Barta bounds for the 4fφ level of CH⁶⁺ at R = 2.5

An electron in ℝ³ has H = −½Δ − 6/r_A − 1/r_B in atomic units, with A and B fixed 2.5 apart. With ξ = (r_A+r_B)/2.5 and η = (r_B−r_A)/2.5, 4fφ is ρ³e^(3iφ)f(ξ)g(η), in cylindrical ρ and φ, where f has no node and g has no node. We enclose its energy E without any integral.

Bounds are rounded outwards (lower ones down, upper ones up). Gaps come from the printed bounds.

The atomic ψ = ρ³e^(3iφ)exp(−(3/2)r_A) has Hψ/ψ = −9/8 − 1/r_B, which has no floor. With both cusps, ρ³e^(3iφ)exp(−(3/2)r_A − (1/4)r_B) has Hψ/ψ = −37/32 − (3/8)cos θ, where AB subtends θ at the electron, so −49/32 ≤ E ≤ −25/32.

For E = −(8/25)p², 2r_Ar_B(H−E) acts on fg as the sum of
X = −(ξ²−1)∂² − 8ξ∂ + p²(ξ²−1) − 17.5ξ and Y = −(1−η²)∂² + 8η∂ + p²(1−η²) − 12.5η.
X's lowest eigenvalue α and Y's lowest β grow with p and cancel at 4fφ, so α + β ≥ 0 at some p proves E ≥ −(8/25)p². By Barta's inequality they lie within the ranges of Xf/f and Yg/g for positive trial functions.

From below, take p = 2.105, t = (ξ−1)/(ξ+1) in [0,1), and f = (ξ+1)^(0.16) e^(−2.105ξ)h(t). Then Xf/f has the term (4.21×4.16 − 17.5)ξ ≥ 0.0136, and the rest is −1.3136 − 0.5056t − [t(1−t)²h″ + (4 − 10.1t − 2.32t²)h′]/h. Put h = exp(∫v dt) with v = 0.04. That makes the rest
−1.4736 − 0.1032t + 0.096t² − 0.0016t³,
whose turning and end values are −1.4736 at t = 0, −1.5016 at 0.54 and −1.4824 at 1. Adding the ξ term's 0.0136, α ≥ −1.488.
Put g = exp(∫v dη) with v = 1.59 + 0.22η. Then Yg/g = 4.4310 − 12.5η − 4.4310η² − (1−η²)(2.7481 + 0.6996η + 0.0484η²) + 8η(1.59 + 0.22η)
= 1.6829 − 0.4796η + 0.0287η² + 0.6996η³ + 0.0484η⁴,
whose turning and end values are 1.5400 at η = −1, 1.8455 at −0.50, 1.5386 at 0.46 and 1.9800 at 1. So β ≥ 1.538, α + β ≥ 0.05, and E ≥ −(8/25)(2.105)² ≥ −1.4180. Here and below, coefficients are shown rounded, but each step and value uses the exact ones.

From above, take p = 2.09, and f = (ξ+1)^(0.18) e^(−2.09ξ)h(t). Then Xf/f has the term (4.18×4.18 − 17.5)ξ ≤ −0.0276, and the rest is −1.4724 − 0.5724t − [t(1−t)²h″ + (4 − 10t − 2.36t²)h′]/h. Put h = exp(∫v dt) with v = 0.05. That makes the rest
−1.6724 − 0.0749t + 0.123t² − 0.0025t³,
whose turning and end values are −1.6724 at t = 0, −1.6839 at 0.31 and −1.6268 at 1. Adding the ξ term's −0.0276, α ≤ −1.654.
Put g = exp(∫v dη) with v = 1.64 + 0.12η. Then Yg/g = 4.3681 − 12.5η − 4.3681η² − (1−η²)(2.8096 + 0.3936η + 0.0144η²) + 8η(1.64 + 0.12η)
= 1.5585 + 0.2264η − 0.6129η² + 0.3936η³ + 0.0144η⁴,
whose turning and end values are 0.3400 at η = −1, 1.5830 at 0.24, 1.5541 at 0.76 and 1.5800 at 1. So β ≤ 1.584, α + β ≤ −0.07, and E ≤ −(8/25)(2.09)² ≤ −1.397.

At p = 2.105, α's floor −1.488 becomes −1.81 without the coefficient 0.04. At p = 2.105, β's floor 1.538 becomes −10.74 without the coefficient 1.59 and −0.22 without the coefficient 0.22. Without (ξ+1)^(0.16), Xf/f would fall like −0.66ξ and give no bound.

Tuning p and the polynomials in the two exponents, of the listed degrees in t and η, gives these bounds on E. It starts from a fit to the finite-difference results below. The slack is how far the floors lie under α and β at the true p.
degrees | lower | upper | gap/(−E) | slack under α, β | time
0, 0 | −3.17 | −0.73 | 173% | 0.3, 14 | 4 ms
0, 1 | −1.54 | −1.38 | 11% | 0.3, 2 | 30 ms
1, 2 | −1.4135 | −1.4062 | 0.52% | 0.001, 0.07 | 80 ms
1, 3 | −1.4099 | −1.4076 | 0.16% | 0.001, 0.009 | 70 ms
2, 4 | −1.409234 | −1.409192 | 0.0030% | 9×10⁻⁵, 0.0003 | 80 ms
3, 6 | −1.40920926 | −1.40920864 | 4.4×10⁻⁵% | <10⁻⁶, 2×10⁻⁶ | 0.1 s

Finite differences, uncertified, give E ≈ −1.40921 and α = −β ≈ −1.586. At degree 2, the best Yg/g touches its floor at −1.00 (weight 0.07) and 0.42 (weight 0.93), the weights being the Lagrange multipliers of the search for the highest floor. As a distribution these have ⟨η⟩ = 0.32 and ⟨η²⟩ = 0.23, against the true 0.33 and 0.20.